Two-electron density-matrix bounds for HfH₄ with Hf–H at 2.2 Å, (8e, 10o)

The model geometry is Td, with these bond lengths in Å: each Hf–H 1.85. From there Hf–H1, Hf–H2, Hf–H3 and Hf–H4 are set to 2.2 Å, the pieces moving rigidly. H is the Coulomb Hamiltonian of 8 electrons in the 10 natural orbitals of a ¹A₁ CASSCF/def2-SVP (core potential on Hf) solution, with 4 inner orbitals (2 a₁, 1 b₁, 1 b₂) kept full. This finite model is defined by its integrals in double precision, and its lower bounds say nothing about the continuum.

Orbitals (C2v labels; main atomic weights; outer means beyond the valence shells):
1 (a₁): σ(Hf–H); H1/H2 1s 35%, Hf 6s 32%, H3/H4 1s 31%
2 (b₂): σ(Hf–H3, Hf–H4); H3/H4 1s 70%, Hf 5d 27%
3 (b₁): σ(Hf–H1, Hf–H2); H1/H2 1s 70%, Hf 5d 27%
4 (a₁): σ(Hf–H); H3/H4 1s 37%, H1/H2 1s 33%
5 (a₁): σ*(Hf–H); Hf 6s 64%, H1/H2 1s 19%
6 (b₁): σ*(Hf–H1, Hf–H2); Hf 5d 50%, H1/H2 1s 30%, non-valence 20%
7 (a₁): σ*(Hf–H); Hf 5d 49%, H3/H4 1s 17%, non-valence 21%
8 (b₂): σ*(Hf–H3, Hf–H4); Hf 5d 50%, H3/H4 1s 29%, non-valence 21%
9 (a₁): outer
10 (a₂): outer H3/H4 p

The determinant Φ with occupations |2222000000⟩ lies at −49.6247 hartree. E is H's lowest singlet eigenvalue, in millihartree (mEh) from there, and −E will be called the correlation energy. How closely does each positivity condition bound E, and what does it forbid?

Energy bounds are rounded outwards (lower ones down, upper ones up). The gaps and percentages that follow come from the printed numbers, and are rounded down where marked ≥.

⟨H⟩ is linear in the one- and two-electron density matrices (the moments), so its minimum under conditions that every state obeys is a lower bound, here certified in interval arithmetic. The minimizing moments are called the optimum. With annihilators a, occupations n = a†a and their total N, ⟨B†B⟩ ≥ 0 for any linear combination B of monomials aa (D), a†a† (Q) or a†a (G). For aaa (T1) or a†aa (T2), the three-electron terms cancel in ⟨B†B + BB†⟩ ≥ 0. The moments are spin-invariant, and obey the sum rules ⟨X(N − 8)⟩ = ⟨XS_z⟩ = 0 for X = 1 or a†a. So the 8 electrons form 10 singlet and 18 triplet pairs, and the 12 holes 21 and 45. The 755 distinct moments fill blocks of these sizes.
operators | A₁ | A₂ | B₁ | B₂
D, Q, spin 0 | 22 | 9 | 12 | 12
D, Q, spin 1 | 12 | 9 | 12 | 12
G, spin 0 | 34 | 18 | 24 | 24
G, spin 1 | 34 | 18 | 24 | 24
T1, spin 1/2 | 93 | 73 | 82 | 82
T1, spin 3/2 | 24 | 32 | 32 | 32
T2, spin 1/2 | 284 | 220 | 248 | 248
T2, spin 3/2 | 117 | 105 | 114 | 114

H couples Φ by V = 88 mEh to a function with occupations |2121001100⟩ that lies Δ = 1075 above it, so those two alone reach about Δ/2 − √(V² + Δ²/4) = −7.2. Full CI (3,588 ¹A₁ functions) gives a state Ψ with the leading weights |2222000000⟩ 0.906, |2121001100⟩ 0.0082, |2211110000⟩ 0.0070, |2202020000⟩ 0.0069, |2022000200⟩ 0.0067, |1212110000⟩ 0.0067 and occupations 1.965, 1.947, 1.947, 1.946, 0.054, 0.046, 0.045, 0.045, 0.003, 0.001. Ψ proves E ≤ −89.5031 and is numerically exact, so a lower bound's gap to that is its own slack. Among cheaper upper bounds, CISD (97 functions) gives −83.3, CISDT (473 functions) gives −84.1 and CISDTQ (1,435 functions) gives −89.29.

In the ladder, Pauli caps each spin orbital at one electron. An eigenvalue is the least value of a condition's mean square over B with coefficients of norm 1, and the last column has those below −10⁻⁵ of the next two conditions, at each optimum.
conditions | E ≥ | gap | gap over −E | seconds | eigenvalues
D | −1543 | 1453.4969 | 1624% | 0.2 | Q −3.0, G −12
D+Pauli | −1479 | 1389.4969 | 1552% | 0.2 | Q −1.0, G −6.0
DQ | −235.3 | 145.7969 | 163% | 0.2 | G −1.2, T1 −0.16
DG | −94.36 | 4.8569 | 5.4% | 0.3 | Q −0.030, T1 −0.031
DQG | −93.54 | 4.0369 | 4.5% | 0.4 | T1 −0.0039, T2 −0.0089
DQG+T1 | −91.67 | 2.1669 | 2.4% | 1 | T2 −0.0026
DQG+T2 | −89.6082 | 0.1051 | 0.12% | 7.3 | –
DQG+T1+T2 | −89.6082 | 0.1051 | 0.12% | 8.8 | –

D alone lets orbital 4 [σ(Hf–H)] hold 3.81 electrons, and Pauli closes 4.4% of the D gap.

The D+Pauli optimum violates Q, for example on orbital 2 [σ(Hf–H3, Hf–H4)]. For B = a†₂↑a†₂↓, B†B = (1−n₂↑)(1−n₂↓) = 1 − n₂↑ − n₂↓ + n₂↑n₂↓ has the mean 0.015 in Ψ, but −0.893 in that optimum. In all, Q closes 90% of the D+Pauli gap. Imposing this inequality alone gives E ≥ −1475, or 0.3% of the gain from Q.

The DQ optimum violates G, for example on orbitals 1 [σ(Hf–H)], 2 [σ(Hf–H3, Hf–H4)], 3 [σ(Hf–H1, Hf–H2)], 5 [σ*(Hf–H)], 6 [σ*(Hf–H1, Hf–H2)] and 8 [σ*(Hf–H3, Hf–H4)]. Take B₁ = a†₅↑a₁↑, B₂ = a†₆↓a₃↓ and B₃ = a†₂↑a₈↑.
rounded mean of | Ψ | DQ
B₁†B₁ = n₁↑(1−n₅↑) = n₁↑ − n₁↑n₅↑ | 0.962 | 0.936
B₂†B₂ = n₃↓(1−n₆↓) = n₃↓ − n₃↓n₆↓ | 0.965 | 0.934
B₃†B₃ = (1−n₂↑)n₈↑ = n₈↑ − n₂↑n₈↑ | 0.014 | 0.058
B₁†B₂ = a†₁↑a₅↑a†₆↓a₃↓ = −a†₁↑a†₆↓a₅↑a₃↓ | −0.002 | 0.000
B₁†B₃ = a†₁↑a₅↑a†₂↑a₈↑ = a†₁↑a†₂↑a₈↑a₅↑ | −0.005 | −0.235
B₂†B₃ = a†₃↓a₆↓a†₂↑a₈↑ = −a†₂↑a†₃↓a₈↑a₆↓ | 0.014 | 0.232
For B = B₁ − B₂ + 3B₃, the last column gives ⟨B†B⟩ = 0.936 + 0.934 + 9×0.058 − 2×0.000 − 6×0.235 − 6×0.232 = −0.410, against 1.943 in Ψ. In all, G closes 97% of the DQ gap. Imposing this 3×3 block alone gives E ≥ −231.7, or 2.5% of the gain from G. All of G on these 6 orbitals gives E ≥ −188.1, or 33% of that gain.

The DG optimum violates Q, for example on orbital 1 [σ(Hf–H)]. For B = a†₁↑a†₁↓, B†B = (1−n₁↑)(1−n₁↓) = 1 − n₁↑ − n₁↓ + n₁↑n₁↓ has the mean 0.004 in Ψ, but −0.003 in that optimum. In all, Q closes 17% of the DG gap. Imposing this inequality alone gains next to nothing.

The DQG optimum violates T1, for example on orbitals 1 [σ(Hf–H)], 3 [σ(Hf–H1, Hf–H2)], 4 [σ(Hf–H)] and 9 [outer]. Take B₁ = a₉↑a₄↑a₃↑ and B₂ = a₉↑a₃↑a₁↑ (braces are anticommutators).
rounded mean of | Ψ | DQG
{B₁†, B₁} = n₃↑n₄↑n₉↑ + (1−n₃↑)(1−n₄↑)(1−n₉↑) = 1 − n₃↑ − n₄↑ − n₉↑ + n₃↑n₄↑ + n₃↑n₉↑ + n₄↑n₉↑ | 0.0016 | 0.0018
{B₂†, B₂} = n₁↑n₃↑n₉↑ + (1−n₁↑)(1−n₃↑)(1−n₉↑) | 0.0014 | 0.0004
{B₁†, B₂} = −[n₃↑n₉↑ − (1−n₃↑)(1−n₉↑)]a†₄↑a₁↑ = (1 − n₃↑ − n₉↑)a†₄↑a₁↑ | 0.0004 | 0.0014
In the last column the cross term's size exceeds the Cauchy–Schwarz limit √(0.0018×0.0004) = 0.0008. For B = B₁ − 2B₂, ⟨B†B + BB†⟩ = 0.0018 + 4×0.0004 − 4×0.0014 = −0.0022, against 0.0056 in Ψ. In all, T1 closes 46% of the DQG gap. Imposing this 2×2 block alone gains next to nothing. All of T1 on these 4 orbitals gains next to nothing.

The DQG optimum violates T2, for example on orbitals 6 [σ*(Hf–H1, Hf–H2)], 8 [σ*(Hf–H3, Hf–H4)] and 9 [outer]. Take B₁ = a†₈↓a₉↑a₆↑ and B₂ = a†₉↓a₈↑a₆↑.
rounded mean of | Ψ | DQG
{B₁†, B₁} = n₆↑(1−n₈↓)n₉↑ + (1−n₆↑)n₈↓(1−n₉↑) = n₈↓ − n₆↑n₈↓ + n₆↑n₉↑ − n₈↓n₉↑ | 0.0218 | 0.0222
{B₂†, B₂} = n₆↑n₈↑(1−n₉↓) + (1−n₆↑)(1−n₈↑)n₉↓ | 0.0019 | −0.0002
{B₁†, B₂} = −[n₆↑ + (1−n₆↑)]a†₉↑a†₉↓a₈↓a₈↑ = −a†₉↑a†₉↓a₈↓a₈↑ | −0.0032 | −0.0049
The last column's −0.0002 for B₂ is already impossible, and the cross term makes it worse. For B = B₁ + 3B₂, ⟨B†B + BB†⟩ = 0.0222 − 9×0.0002 − 6×0.0049 = −0.0090, against 0.0197 in Ψ. In all, T2 closes 97% of the DQG gap. Imposing this 2×2 block alone gives E ≥ −93.52, or 0.5% of the gain from T2. All of T2 on these 3 orbitals gives E ≥ −93.52, or 0.5% of that gain.

The DQG+T1 optimum violates T2, for example on orbitals 6 [σ*(Hf–H1, Hf–H2)] and 10 [outer H3/H4 p]. For B = a†₁₀↓a₁₀↑a₆↑, {B†, B} = n₆↑n₁₀↑(1−n₁₀↓) + (1−n₆↑)(1−n₁₀↑)n₁₀↓ = n₁₀↓ + n₆↑n₁₀↑ − n₆↑n₁₀↓ − n₁₀↑n₁₀↓ has the mean 0.00002 in Ψ, but −0.00010 in that optimum. In all, T2 closes 95% of the DQG+T1 gap. Imposing this inequality alone gains next to nothing. All of T2 on these 2 orbitals gains next to nothing.

The optima's moments, here and above, are uncertified. In this selection, n with no arrow counts both spins, and S is an orbital's spin.
rounded mean of | Ψ | DQG+T1+T2 | DQG+T1 | DQG | DQ
n₁ | 1.965 | 1.965 | 1.964 | 1.962 | 1.873
n₂ | 1.947 | 1.947 | 1.945 | 1.944 | 1.871
n₃ | 1.947 | 1.947 | 1.945 | 1.944 | 1.867
n₄ | 1.946 | 1.946 | 1.944 | 1.944 | 1.866
n₅ | 0.054 | 0.054 | 0.056 | 0.053 | 0.119
n₆ | 0.046 | 0.047 | 0.048 | 0.050 | 0.130
n₇ | 0.045 | 0.045 | 0.047 | 0.048 | 0.118
n₈ | 0.045 | 0.045 | 0.046 | 0.048 | 0.117
n₉ | 0.003 | 0.003 | 0.003 | 0.005 | 0.033
n₁₀ | 0.001 | 0.001 | 0.002 | 0.002 | 0.005
a†₆↑a†₆↓a₃↓a₃↑ | −0.085 | −0.085 | −0.089 | −0.091 | −0.230
a†₈↑a†₈↓a₂↓a₂↑ | −0.084 | −0.084 | −0.091 | −0.089 | −0.226
a†₅↑a†₅↓a₃↓a₃↑ | −0.054 | −0.054 | −0.055 | −0.057 | −0.012
S₅·S₆ | −0.011 | −0.011 | −0.010 | −0.009 | 0.000
S₂·S₄ | −0.010 | −0.010 | −0.009 | −0.009 | 0.001

So −89.6082 ≤ E ≤ −89.5031. CISD provably holds at least 83.3/93.54 ≥ 89.0% of the correlation energy by DQG, and 83.3/89.6082 ≥ 92.9% by DQG+T1+T2.